Effective mass along ∇z from the ground state's density, in a tetragonal lattice with space group P4nc

In the infinite continuum, H = −∇² + (∇²√ρ)/√ρ has ground state √ρ, where

ρ = 1 + 0.1 C₁ + 0.3 C₂ − 0.3 C₃
C₁ = sin 2z
C₂ = cos x cos z + cos y cos z
C₃ = sin 2x sin y − sin x sin 2y

The coordinates are the phases of the reciprocal basis vectors, in which ∇² = ∂x² + ∂y² + 0.25∂z². For small k along ∇z the lowest band is φ|k|². Bound φ = m/m*, which is also a mean-field condensate's superfluid fraction at this density.

Bounds are rounded outwards (lower ones down, upper ones up). Percentages come from the printed numbers.

For periodic u, the state √ρ exp(iκ(z + u)) has energy κ²J, where J = ⟨ρ|∇(z + u)|²⟩ is a mean over the cell. The best u is exact to order κ², so φ = min J/0.25. Subdividing the cell proves 0.37 ≤ ρ ≤ 1.63, so φ ≥ 0.37. By Cauchy–Schwarz, any conserved current also gives a lower bound. A uniform one gives φ ≥ 1/⟨1/ρ⟩ ≥ 0.89, and straight streamlines (Leggett) the mean of each line's harmonic mean, φ ≥ 0.94. At fixed z, ρ averages to 1 + 0.1 sin 2z, so the best u(z) gives the harmonic mean of that, φ ≤ 0.995.

Any u has a residual r = ∇·ρ∇(z + u), and correcting it would lower J by exactly ⟨r (−∇·ρ∇)⁻¹ r⟩. Replacing ρ there by its extremes puts the minimum between J − R/0.37 and J − R/1.63, where R = ⟨r (−∇²)⁻¹ r⟩. These ten waves are needed, with −∇²f = tf:

wave | t | mean square
f₁ = cos 2z | 1 | 1/2
f₂ = cos x sin z + cos y sin z | 1.25 | 1/2
f₃ = sin 2z | 1 | 1/2
f₄ = cos x cos z + cos y cos z | 1.25 | 1/2
f₅ = cos x cos y sin 2z | 3 | 1/8
f₆ = cos x cos 3z + cos y cos 3z | 3.25 | 1/2
f₇ = sin 4z | 4 | 1/2
f₈ = cos 2x sin 2z + cos 2y sin 2z | 5 | 1/2
f₉ = sin 2x sin y cos 2z − sin x sin 2y cos 2z | 6 | 1/4
f₁₀ = sin 3x sin y sin z − sin x sin 3y sin z | 10.25 | 1/4

∇z·∇C₁ = 0.5 f₁, ∇z·∇C₂ = −0.25 f₂ and ∇z·∇C₃ = 0. So u = 0 has r = 0.05 f₁ − 0.075 f₂ and R = 0.05²×(1/2)/1 + 0.075²×(1/2)/1.25 ≈ 0.003500, giving 0.962 ≤ φ ≤ 0.992. Next vary u in f₁ and f₂.

−∇·(C₁∇f₁) = f₇
−∇·(C₂∇f₁) = (1/4) f₄ + (3/4) f₆
−∇·(C₃∇f₁) = f₉
−∇·(C₁∇f₂) = (3/8) f₄ − (7/8) f₆
−∇·(C₂∇f₂) = (1/4) f₃ + (3/2) f₅ + (5/8) f₈
−∇·(C₃∇f₂) = (13/8) f₁₀

With coefficients c₁ and c₂, J = 0.25 − 0.05 c₁ + 0.075 c₂ + 0.5 c₁² + 0.625 c₂². Near its minimum, u = 0.05 f₁ − 0.06 f₂ has J ≈ 0.24650 and
r = 0.0045 f₃ − 0.0015 f₄ + 0.027 f₅ − 0.0165 f₆ − 0.005 f₇ + 0.01125 f₈ + 0.015 f₉ − 0.02925 f₁₀.
Then R ≈ 0.0001293 (its largest parts being 32% from f₆, 23% from f₅ and 16% from f₁₀), so 0.9846 ≤ φ ≤ 0.9857. The best u has the symmetry of ∇z·∇ρ, and all such waves up to a cutoff give:

symmetrized waves in u | J/0.25 ≤ | φ ≥ | φ ≤ | width/(1 − φ) | time
4 with t ≤ 1.25 | 0.98596 | 0.98466 | 0.98567 | 6.9% | 4 ms
12 with t ≤ 4 | 0.98564 | 0.98510 | 0.98552 | 2.9% | 0.8 ms
28 with t ≤ 8 | 0.98553 | 0.98527 | 0.98547 | 1.4% | 1 ms
64 with t ≤ 14 | 0.985426 | 0.985408 | 0.985422 | 0.096% | 4 ms
148 with t ≤ 26 | 0.9854195 | 0.9854165 | 0.9854189 | 0.016% | 6 ms
328 with t ≤ 45 | 0.98541834 | 0.98541814 | 0.98541830 | 0.0011% | 16 ms

So 1.01479747 ≤ m*/m ≤ 1.01479764. Second order in ρ − 1 gives 1 − 0.003500/0.25, which is provably too high, by about 4.0% of 1 − φ. Along ∇x, φ lies in [0.9569, 0.9571], so that direction is heavier.

Changing the modulation gives:

ρ | second order | certified φ
1 + 0.05 C₁ + 0.15 C₂ − 0.15 C₃ | 0.9965 | [0.9964, 0.9965]
1 + 0.3 C₂ − 0.3 C₃ | 0.9910 | [0.9906, 0.9907]
1 + 0.1 C₁ − 0.3 C₃ | 0.9950 | [0.9949, 0.9950]
1 + 0.1 C₁ + 0.3 C₂ | 0.9860 | [0.9855, 0.9856]